Contact forces on a line: energy bounds for AAAABC with masses 6 : 1 : 6

Particles on a continuous line, at zero total momentum, have H = Σpᵢ²/2mᵢ − Σgᵢⱼ δ(xᵢ − xⱼ), with ħ = 1, masses m_A = 6, m_B = 1 and m_C = 6, and couplings g_AA = 0, g_AB = 4, g_AC = 1 and g_BC = 2. Like particles are bosons. Bound the bottom E of the spectrum of AAAABC, and test its stability.

Bounds given as decimals are rounded outwards (lower ones down, upper ones up), and decimal values of ε down. Percentages come from the printed numbers.

Pairs. If the kinetic energy is shared out as Σaᵢⱼpᵢⱼ², with pᵢⱼ conjugate to xᵢ − xⱼ, each attractive pair contributes at least −g²/4a. With μ the reduced mass, the naive a = 1/(10μ) drops the pairs' overall motion, and Hall and Post's a = (mᵢ + mⱼ)/(2μΣm) does not. Their optimized version also mixes spectators' momenta into each pᵢⱼ (particles are numbered alphabetically). Percentages are gaps to the best upper bound, relative to its size.
The attractive pairs AB, AC and BC get a = (7/60, 1/30, 7/60) and E ≥ 4 × (−240/7) + 4 × (−15/2) − 60/7 = −1230/7 (174%), or a = (49/372, 2/31, 49/372) and E ≥ 4 × (−1488/49) + 4 × (−31/8) − 372/49 = −14167/98 (126%). With p₁₅ = (p₁ − p₅)/2 + (1/32)(p₂ + p₃ + p₄) + (3/32)p₆, p₁₆ = (p₁ − p₆)/2 − (1/13)(p₂ + p₃ + p₄) and p₅₆ = (p₅ − p₆)/2 − (3/32)(p₁ + p₂ + p₃ + p₄), the shares can be a = (0.28377, 0.062854, 0.12030), rounded down, and E ≥ −80.61 (26%).

Orderings. Cut space into the orderings of the particles, and split each contact's g into shares y and y′ for the two orderings that meet there. In one ordering, give the particles numbers u that step up by y from left to right. Completing the squares |∂ᵢΨ + 2mᵢuᵢΨ|², with Σmu shifted to 0, absorbs those shares and leaves the energy ε = −2[Σmu² − (Σmu)²/Σm], so E ≥ min ε. One choice is y = g/2. Another is Barta's, 2mᵢuᵢ = −∂ᵢ ln ψ for ψ = exp(−Σκᵢⱼ|xᵢ − xⱼ|) with κ = μg, and then ε is ψ's local energy. Mirror images are counted together.
Here κ = 0 (AA), 24/7 (AB), 3 (AC) and 12/7 (BC).
ordering | ε for y = g/2 | 2mu from ψ | its ε
AAAABC | −2796/31 | −45/7, −45/7, −45/7, −45/7, 12, 96/7 | −4971/49
AAAACB | −192/31 | −45/7, −45/7, −45/7, −45/7, 72/7, 108/7 | −6939/49
AAABAC | −8115/31 | −45/7, −45/7, −45/7, 36/7, 3/7, 96/7 | −1923/49
AAABCA | −4791/31 | −45/7, −45/7, −45/7, 36/7, 54/7, 45/7 | −1566/49
AAACAB | −735/31 | −45/7, −45/7, −45/7, 30/7, −3/7, 108/7 | −6414/49
AAACBA | −3489/31 | −45/7, −45/7, −45/7, 30/7, 60/7, 45/7 | −2550/49
AABAAC | −7827/31 | −45/7, −45/7, −12/7, 3/7, 3/7, 96/7 | −1179/49
AABACA | −9255/31 | −45/7, −45/7, −12/7, 3/7, 54/7, 45/7 | −822/49
AABCAA | −162 | −45/7, −45/7, −12/7, 12/7, 45/7, 45/7 | −759/49
AACAAB | −747/31 | −45/7, −45/7, −12/7, −3/7, −3/7, 108/7 | −6183/49
AACABA | −6795/31 | −45/7, −45/7, −12/7, −3/7, 60/7, 45/7 | −2319/49
ABAAAC | −5235/31 | −45/7, −60/7, 3/7, 3/7, 3/7, 96/7 | −2739/49
ABAACA | −6087/31 | −45/7, −60/7, 3/7, 3/7, 54/7, 45/7 | −2382/49
ACAAAB | −615/31 | −45/7, −54/7, −3/7, −3/7, −3/7, 108/7 | −6246/49
BAAAAC | −339/31 | −108/7, 3/7, 3/7, 3/7, 3/7, 96/7 | −6603/49
Halving is limited by AABACA, where u = (0, 0, 2, 4, 9/2, 5) and E ≥ −2[743/2 − 83²/31] = −9255/31 (366%). Barta's choice is limited by AAAACB, and gives E ≥ −6939/49 (121%).

Best shares. Maximizing min ε, with y + y′ ≥ g at each contact, is a convex problem, whose solution is rounded here. The last column compares its multipliers with the orderings' probabilities in the best one-term trial state, each rounded so that they add up to 1.
ordering | y | ε | probability
AAAABC | 0, 0, 0, 4.76, −2.88 | −71.13 | 0.052 / 0.042
AAAACB | 0, 0, 0, 0.97, 4.88 | −70.95 | 0.077 / 0.053
AAABAC | 0, 0, 2.52, −0.76, 0.66 | −71.01 | 0.044 / 0.051
AAABCA | 0, 0, 2.84, −0.92, 0.34 | −71.37 | 0.050 / 0.063
AAACAB | 0, 0, 0.69, 0.03, 5.31 | −71.11 | 0.099 / 0.070
AAACBA | 0, 0, 0.8, 2.92, −1.31 | −70.99 | 0.055 / 0.070
AABAAC | 0, 0.4, 1.48, 0, 0.73 | −70.67 | 0.045 / 0.058
AABACA | 0, 0.62, 1.16, 0.43, 0.27 | −70.85 | 0.051 / 0.072
AABCAA | 0, 0.79, 1, 0.57, 0 | −70.92 | 0.051 / 0.072
AACAAB | 0, 0.44, 0.31, 0, 5.4 | −71.05 | 0.108 / 0.081
AACABA | 0, 0.5, 0.2, 3.21, −1.4 | −70.88 | 0.060 / 0.080
ABAAAC | −1.64, 3.6, 0, 0, 0.76 | −71.43 | 0.052 / 0.064
ABAACA | −1.5, 3.38, 0, 0.5, 0.24 | −71.47 | 0.060 / 0.080
ACAAAB | 0.21, 0.56, 0, 0, 5.5 | −70.99 | 0.106 / 0.080
BAAAAC | 5.64, 0, 0, 0, 0.79 | −71.06 | 0.090 / 0.064
So E ≥ −71.47, and with six decimals in y, E ≥ −71.06 (11%, 0.2 s).

Upper bounds. The state exp(−Σ c × gap between neighbours) is continuous if each rate c depends only on the two groups that the gap separates, and an ordering then has weight Π1/c, as does its mirror image.
Barta's ψ has c = 45/7 (A|AAABC), 108/7 (B|AAAAC), 96/7 (C|AAAAB), 90/7 (AA|AABC), 15 (AB|AAAC), 99/7 (AC|AAAB), 180/7 (BC|AAAA), 135/7 (AAA|ABC) and 102/7 (AAB|AAC), and the weighted mean of its ε gives E ≤ −52.57. Rates (12, 12, 15, 20, 18, 20, 24, 24, 21) give −63.03, and a sum of six such terms gives −64.03 (4.9 s).

Result. The same method bounds the fragments, whose energies are the break-up thresholds. For the whole cluster, −71.06 ≤ E ≤ −64.03. The thresholds obey E(AAABC) ≥ −49.22, E(AAAAB) ≥ −48.00, E(AAAB) + E(AC) ≥ −33.56 and E(AABC) + E(AA) ≥ −29.80, and the rest are no lower than the last, so AAAABC is stable by at least 14.